Temple and Schur bounds for Fe₄ as a square with coupled diagonals

All 4 sites are Fe³⁺ (s = 5/2). H = Σ J Sᵢ·Sⱼ over 6 bonds (model values, cm⁻¹):
J = 55 on 3–4
J = 50 on 1–2, 1–4, 2–3
J = 10 on 1–3, 2–4
Bound E(S), the lowest energy of total spin S, and find the ground state's spin.

Bounds are rounded outwards (lower ones down, upper ones up), and the squared elements w and the terms of Schur's sum are rounded up. Errors and differences come from the printed numbers.

With S(…) summing spins, H is H₀ = 10 S₁·S₃ + 10 S₂·S₄ + 50 S(1,3)·S(2,4) plus V = 5 S₃·S₄. If S(1,3) and S(2,4) have spins a and b, H₀ has Kambe's levels ε = −20 a(a+1) − 20 b(b+1) + 25 S(S+1) − 175. Also 5 S₃·S₄ ≥ −5×(5/2)×(5/2 + 1) = −43.75.

By Weyl, a sector's nth level is at least its nth ε − 43.75; ρ is this bound for n = 2. Its first Kambe state has ⟨H⟩ = η ≥ E, where each bond of V adds J × projection factors × the dot product of the groups it joins. V's squared elements w to other states follow from 6j symbols, and only nonzero ones are listed. Temple gives E ≥ η − Σw/(ρ − η) if η < ρ. The Schur complement gives E ≥ L if L < ρ and Σ w/(ε − 43.75 − L) ≤ η − L.

S = 0, 6 multiplets: (a, b) = (5, 5) at ε = −1375, (4, 4) at −975, (3, 3) at −655, (2, 2) at −415, …
  η = −1375 + 5×(1/2)×(1/2)×(−30) = −1412.5, and ρ = −1018.75.
  To (4, 4) at −975: w = 5²×275/144 < 47.74306
  Temple: E ≥ −1412.5 − 47.74306/393.75 ≥ −1412.6213.
  Schur: L = −1412.6213 works, as 47.74306/393.8713 ≤ 0.1212149 ≤ 0.1213.

S = 1, 15 multiplets: (a, b) = (5, 5) at ε = −1325, (4, 5) at −1125, (5, 4) at −1125, (4, 4) at −925, …
  η = −1325 + 5×(1/2)×(1/2)×(−29) = −1361.25, and ρ = −1168.75.
  To (4, 5) at −1125: w = 5²×3/8 = 9.375
  To (5, 4) at −1125: w = 5²×3/8 = 9.375
  To (4, 4) at −925: w = 5²×11/6 < 45.84
  Temple: E ≥ −1361.25 − 64.59/192.5 ≥ −1361.586.
  Schur: L = −1361.465 works, as 9.375/192.715 + 9.375/192.715 + 45.84/392.715 ≤ 0.0487 + 0.0487 + 0.1168 = 0.2142 ≤ 0.215.

Diagonalization certifies −1412.615769 ≤ E(0) ≤ −1412.615768. Errors from that upper end, relative to η − E ≈ −1412.5 + 1412.615768 = 0.115768, with Schur and Ritz keeping the lowest Kambe states exactly:
  Weyl: ≥ −1418.75 (5299%)
  Temple: ≥ −1412.6213 (4.8%)
  1 state: ≥ −1412.6213 (4.8%), ≤ −1412.5 (100%)
  2 states: ≥ −1412.615771 (<0.01%), ≤ −1412.615708 (0.052%)
With the true second level, about −1000.3654, in place of ρ, Temple's formula would give −1412.5 − 47.74306/412.1346 ≈ −1412.615843, an error of 0.065%.

For other spins Weyl gives E(2) ≥ −1268.75 from (5, 5), E(3) ≥ −1118.75 from (5, 5), E(4) ≥ −918.75 from (5, 5), and no less for the rest. So S = 0 is lowest, by between −1361.465 + 1412.615768 = 51.150768 and −1361.25 + 1412.615769 = 51.365769 cm⁻¹.